Weighted clusters for the spin-1 Heisenberg model on a 1/4-depleted triangular lattice, J = (1, 0.5, 0.3, 1)

Spins 1 sit on an infinite triangular lattice with 1/4 of its sites removed. Its 2D cell has nine sites (A1 to A6, B1 to B3), and B2(−1,0) is B2 shifted by (−1,0) cells. Each cell's 21 bonds form four symmetry classes:
class 1, J₁ = 1: A1–A5, A2–A6, A3–A4 (making dimers)
class 2, J₂ = 0.5: A1–B1, A2–B2, A3–B3, A4–B2(−1,0), A5–B3(1,−1), A6–B1(0,1) (making three-site paths)
class 3, J₃ = 0.3: A1–B2, A2–B3, A3–B1, A4–B1, A5–B2, A6–B3 (making three-site paths)
class 4, J₄ = 1: A1–A2, A1–A3, A2–A3, A4–A5(−1,0), A4–A6(0,−1), A5–A6(1,−1) (making triangles)
H = Σ J Sᵢ·Sⱼ counts each bond once, with ħ = 1. Bound the ground-state energy per site, e.

Bounds are rounded outwards (lower ones down, upper ones up). Unless stated otherwise, gaps and percentages come from the printed numbers.

Let c₁, c₂, c₃, c₄ be the means of ⟨S·S⟩ over each class. Then e = (1/3)c₁ + (1/3)c₂ + 0.2 c₃ + (2/3)c₄. Adding angular momenta shows c₁ + c₂ + 2c₄ ≥ −5 on a four-arm star (A1, A2, A3, A5, B1), c₁ + 2c₃ ≥ −3 on a triangle (A1, A5, B2), c₂ + c₃ + c₄ ≥ −3 on a triangle (A1, A2, B2) and 3c₄ ≥ −3 on a triangle (A1, A2, A3). Multiplying by 4/15, 1/15, 1/15 and 1/45 and summing gives e ≥ −1.8000.

Any state bounds e from above. These repeat a unit along the given cell vectors, perhaps with commuting or disjoint gates on top, so that interval arithmetic can evaluate them on the infinite lattice.
optimized unit | repeated by | e ≤
nine unentangled spins | (1,0) (0,1) | −0.9556
nine spins with 21 commuting gates exp(−iθSᶻSᶻ), one a bond, in local axes | (1,0) (0,1) | −1.1457
one 10-site and one 8-site cluster | (1,0) (1,−2) | −1.1087
one 10-site, one 9-site and one 8-site cluster joined by eight 3-site and one 2-site gate | (1,1) (1,−2) | −1.1852

For Anderson's cluster bound, spread one cell's total couplings, 3 for c₁, 3 for c₂, 1.8 for c₃ and 6 for c₄, over the matching terms in a cluster, to make an operator W. Averaged over its symmetry copies, ⟨W⟩ = 9e in the ground state, so e ≥ λ/9 for its lowest eigenvalue λ. The weights can be tuned, and other terms added with weights that cancel over equivalent places, since neither changes that average. These are five of 38 clusters tried with tuned weights, each the best trade-off of bound and simplicity in its size range, except IV, picked as a weaker contrast:
I, A1 with four of its five neighbours: A1, B1, A3, A2, A5
II, A1 with its five neighbours: A1, B1, A3, A2, B2, A5
III, A1 with its five neighbours and two further sites: A1, B1, A3, A2, B2, A5, A4, B3
IV, a class-1 bond with six of its seven neighbours: A1, A5, B1, B3(1,−1), A3, A6(1,−1), A2, A4(1,0)
V, a class-4 triangle with its six neighbours: A1, A2, A3, B1, B2, B3, A4, A5, A6

The table has certified lower bounds on e, with the number of free weights in brackets. The gap is from a row's best bound to the best trial state's energy, relative to that energy's magnitude, 1.1852.
cluster | sites | bonds by class | equal weights | tuned weights | added pair terms | added four-site terms | gap | seconds
I | 5 | 1+1+1+3 | −1.6060 | −1.3662 (2) | −1.3439 (4) | none free | 13% | 0.1
II | 6 | 1+2+3+3 | −1.4615 | −1.3210 (5) | −1.3100 (12) | −1.3060 (15) | 10% | 0.3
III | 8 | 2+3+5+3 | −1.3986 | −1.2960 (9) | −1.2906 (34) | −1.2905 (124) | 8.9% | 44
IV | 8 | 1+2+2+6 | −1.6042 | −1.3604 (2) | −1.3337 (4) | none free | 13% | 0.8
V | 9 | 3+3+6+3 | −1.3787 | −1.2905 (1) | −1.2905 (2) | not run | 8.9% | 5
On III, tuned weights close 48% of the gap from −1.3986, added pair terms 2.5% and added four-site terms 0.047%. The 6 sites of II beat the 8 of IV by 0.0277.

Number the sites of III from 1 to 8. Each row's terms share its weight evenly.
for | terms | equal weight | mean in a ground state of that W | tuned weight
c₁ | 1–6 | 1.5 | −1.421 | 1.47
c₁ | 3–7 | 1.5 | −1.490 | 1.53
c₂ | 1–2 | 1 | −1.175 | 1.52
c₂ | 3–8 | 1 | −1.179 | 1.3
c₂ | 4–5 | 1 | −1.704 | 0.18
c₃ | 1–5 | 0.36 | 0.580 | 0.4
c₃ | 2–3 | 0.36 | 0.827 | 0.91
c₃ | 2–7 | 0.36 | −1.252 | −0.06
c₃ | 4–8 | 0.36 | −0.398 | 0.41
c₃ | 5–6 | 0.36 | −0.830 | 0.14
c₄ | 1–3 | 2 | −0.823 | 2.57
c₄ | 1–4 | 2 | −0.845 | 1.58
c₄ | 3–4 | 2 | −0.221 | 1.85
Equal weights let c₃ be −1.252 on 2–7 but 0.827 on the equivalent 2–3. Tuning gives these two terms the weights −0.060 and 0.91, and both means become −0.034 in a mixture of the tuned W's lowest states. For total Sᶻ = 0, 1, 2, 3, 4, W's lowest levels are −11.6634, −11.6634, −11.6612, −11.5612, −11.3822, and no other sector goes below the least of them. With these rounded weights, interval Cholesky factorization proves W ≥ −11.6635, so e ≥ −1.2960.

That optimum still tells apart operators that the lattice makes equivalent. Added terms equalize the sets (a), (b) and (c) in turn, each the best of up to four tried, using eight of the 25 further free weights.
set | added terms | mean just before its turn | weight
(a) | (S·S)² on 1–5 | 1.244 | 0.13
(a) | (S·S)² on 2–3 | 1.250 | 0.05
(a) | (S·S)² on 2–7 | 1.235 | 0.04
(a) | (S·S)² on 4–8 | 1.133 | −0.15
(a) | (S·S)² on 5–6 | 1.203 | −0.07
(b) | S·S on 2–5 | −0.632 | 0.11
(b) | S·S on 2–8 | −0.585 | 0.07
(b) | S·S on 5–8 | −0.719 | −0.18
(c) | S·S on 1–8 | 0.853 | 0.02
(c) | S·S on 2–4 | 0.874 | 0.63
(c) | S·S on 3–5 | 0.823 | −0.65
The 13 earlier weights are now 1.43, 1.57, 1.55, 1.43, 0.02, 0.4, 1.12, −0.07, 0.23, 0.12, 2.7, 1.64, 1.66. With this rounding, W ≥ −11.6235, so e ≥ −1.2915, a gain of 0.0045. With unrounded weights, the three steps bring 51%, 17% and 32% of the gain. The table's −1.2906 comes from a separate certificate, with all 34 free weights tuned to seven decimals.

The best lower bound is the table's entry for III with added four-site terms, whose certificate isn't printed. So −1.2905 ≤ e ≤ −1.1852, which is 0.2296 to 0.3349 below the unentangled state's −0.9556. Diagonalizing 9 sites with periods (1,0) (0,1) gives an uncertified −1.2902.
uncertified mean | optimum of cluster III | best trial state | difference × coefficient in e
c₁ | −1.3729 | −1.3029 | 0.0233
c₂ | −1.1651 | −1.0123 | 0.0509
c₃ | −0.0303 | −0.0190 | 0.0023
c₄ | −0.6575 | −0.6146 | 0.0286
The last column adds up to 0.1051, which differs from cluster III's gap of 0.1053 owing to rounding.

Retuning cluster III, without added terms, at other values of J₃ gives these bounds, beside its uncertified means:
J₃ | e ≥ | c₁ | c₂ | c₃ | c₄
−0.3 | −1.3369 | −1.25 | −1.30 | 0.22 | −0.66
−0.1 | −1.3122 | −1.33 | −1.26 | 0.15 | −0.66
0.1 | −1.2981 | −1.38 | −1.21 | 0.06 | −0.66
0.5 | −1.3082 | −1.36 | −1.08 | −0.15 | −0.66
0.7 | −1.3386 | −1.28 | −0.98 | −0.31 | −0.67
1.1 | −1.4720 | −0.91 | −0.66 | −0.70 | −0.65
Used as a trial state at another J₃, the original ground state has energy e + ((2/3)c₃)(J₃ − 0.3), which can't be below that row's bound. Since e ≤ −1.1852, J₃ = 1.1 gives c₃ ≥ (−1.4720 + 1.1852)/(8/15) ≥ −0.538 and J₃ = −0.3 gives c₃ ≤ (−1.3369 + 1.1852)/(−0.4) ≤ 0.380.